Orientation of ⁷⁵As¹⁴N in 200 kV/cm

Treat ⁷⁵As¹⁴N as a rigid linear rotor with B = 15.97 GHz. A static field of 200 kV/cm acts on its dipole of 3.1 D (B3LYP/def2-TZVPPD). The coupling is 0.5034 GHz per D·kV/cm. In units of B, rounded, with constants dropped and nuclear spin ignored,

H = J² − 19.5 cos θ,

where θ is the angle between axis and field. The angular momentum J has projection M = 0 on the field. Bound the lowest energy E in this sector, and its ⟨cos θ⟩. All claims are about this model, not about experiment.

Bounds, including derived ones and the tabulated min U and max U, are rounded outwards (lower ones down, upper ones up). Slacks come from the printed numbers.

Put c = cos θ and write the state's θ dependence as f(c). Then H takes f to −(1 − c²)f″ + 2cf′ + (−19.5c)f. Dropping the derivatives gives E ≥ −19.50, from c = 1. The field-free state f = 1 has ⟨c⟩ = 0 and ⟨c²⟩ = 1/3, so E ≤ 0.00.

For f = exp(∫W dc) the local energy is

U = −19.5c + 2cW − (1 − c²)(W′ + W²),

and Barta's inequalities put E between its least and greatest values on [−1, 1]. The least is concave in W, so finding a good polynomial W is a convex problem.

W = 2.9 gives U = −8.41 − 13.7c + 8.41c², with minimum −13.989 at c = 0.81.

W = 3.554 − 0.7c gives U ≈ −11.93092 − 7.4164c + 10.04092c² − 4.9756c³ + 0.49c⁴, with minima −13.7913 at c = 0.7 and −13.7920 at c = 1.

W = 3.8145 − 1.2494c + 0.3014c² gives U ≈ −13.30101 − 2.942127c + 6.941829c² − 7.572934c³ + 3.769539c⁴ − 0.753138c⁵ + 0.090842c⁶, with minima −13.76989 at c = 0.52 and −13.77000 at c = 0.91.

In the table, Ritz's upper bound uses a polynomial f of one degree more than W. Degree 25 gives E ≤ −13.76649105, which is 13.8 below the field-free state's energy. Slack is the distance from min U up to that bound, relative to 13.8. The moments are those of the dual optimum, an uncertified distribution on the lowest points of U.

degree of W | min U | slack | max U | Ritz | ⟨c⟩ | ⟨c²⟩ | time
0 | −13.99 | 1.6% | 14 | −10.3 | 0.840 | 0.706 | 30 ms
1 | −13.792 | 0.18% | 11 | −13.04 | 0.839 | 0.726 | 50 ms
2 | −13.7700 | 0.025% | 9 | −13.667 | 0.839 | 0.728 | 80 ms
3 | −13.76724 | 0.0054% | 8 | −13.7588 | 0.839 | 0.728 | 100 ms
5 | −13.766544 | 0.00038% | 4 | −13.7664824 | 0.840 | 0.728 | 200 ms
7 | −13.7664977 | 4.8×10⁻⁵% | 2 | −13.76649105 | 0.840 | 0.728 | 300 ms

The state of degree 25 has ⟨c⟩ = 0.840 and ⟨c²⟩ = 0.728. Altogether −13.7664977 ≤ E ≤ −13.76649105, or about −219.9 GHz for ⁷⁵As¹⁴N. Barta's lower bound is closer than Ritz's upper one at degree 0, 1, 2 and 3. The constant W = 19.5/2 would make U flat, and the bound exact, if the cos²θ coupling were W² ≈ 95.1 in place of 0.

E is concave in the coupling x = 19.5 of cos θ, with slope −⟨cos θ⟩. Lower bounds on either side (each from its own W), with the Ritz bound at x (rounded up), therefore enclose the slope. W of degree 0 gives E ≥ −5.87 at x = 9.5 and E ≥ −22.56 at 29.5, so (−5.87 + 13.76)/10 ≤ ⟨cos θ⟩ ≤ (−13.76 + 22.56)/10, or 0.789 ≤ ⟨cos θ⟩ ≤ 0.880. W of degree 1 gives E ≥ −11.296 at x = 16.5 and E ≥ −16.327 at 22.5, so (−11.296 + 13.766)/3 ≤ ⟨cos θ⟩ ≤ (−13.766 + 16.327)/3, or 0.823 ≤ ⟨cos θ⟩ ≤ 0.854. W of degree 7 gives E ≥ −13.682566 at x = 19.4 and E ≥ −13.850472 at 19.6, so (−13.682566 + 13.766491)/0.1 ≤ ⟨cos θ⟩ ≤ (−13.766491 + 13.850472)/0.1, or 0.83925 ≤ ⟨cos θ⟩ ≤ 0.83981. The mean dipole of ⁷⁵As¹⁴N along the field is between 2.6016 and 2.6035 D.

Gaps and ratios use the printed bounds unless stated. Intermediate decimals and uncertified values are each rounded from full precision. The final lower bound is the table's at degree 7.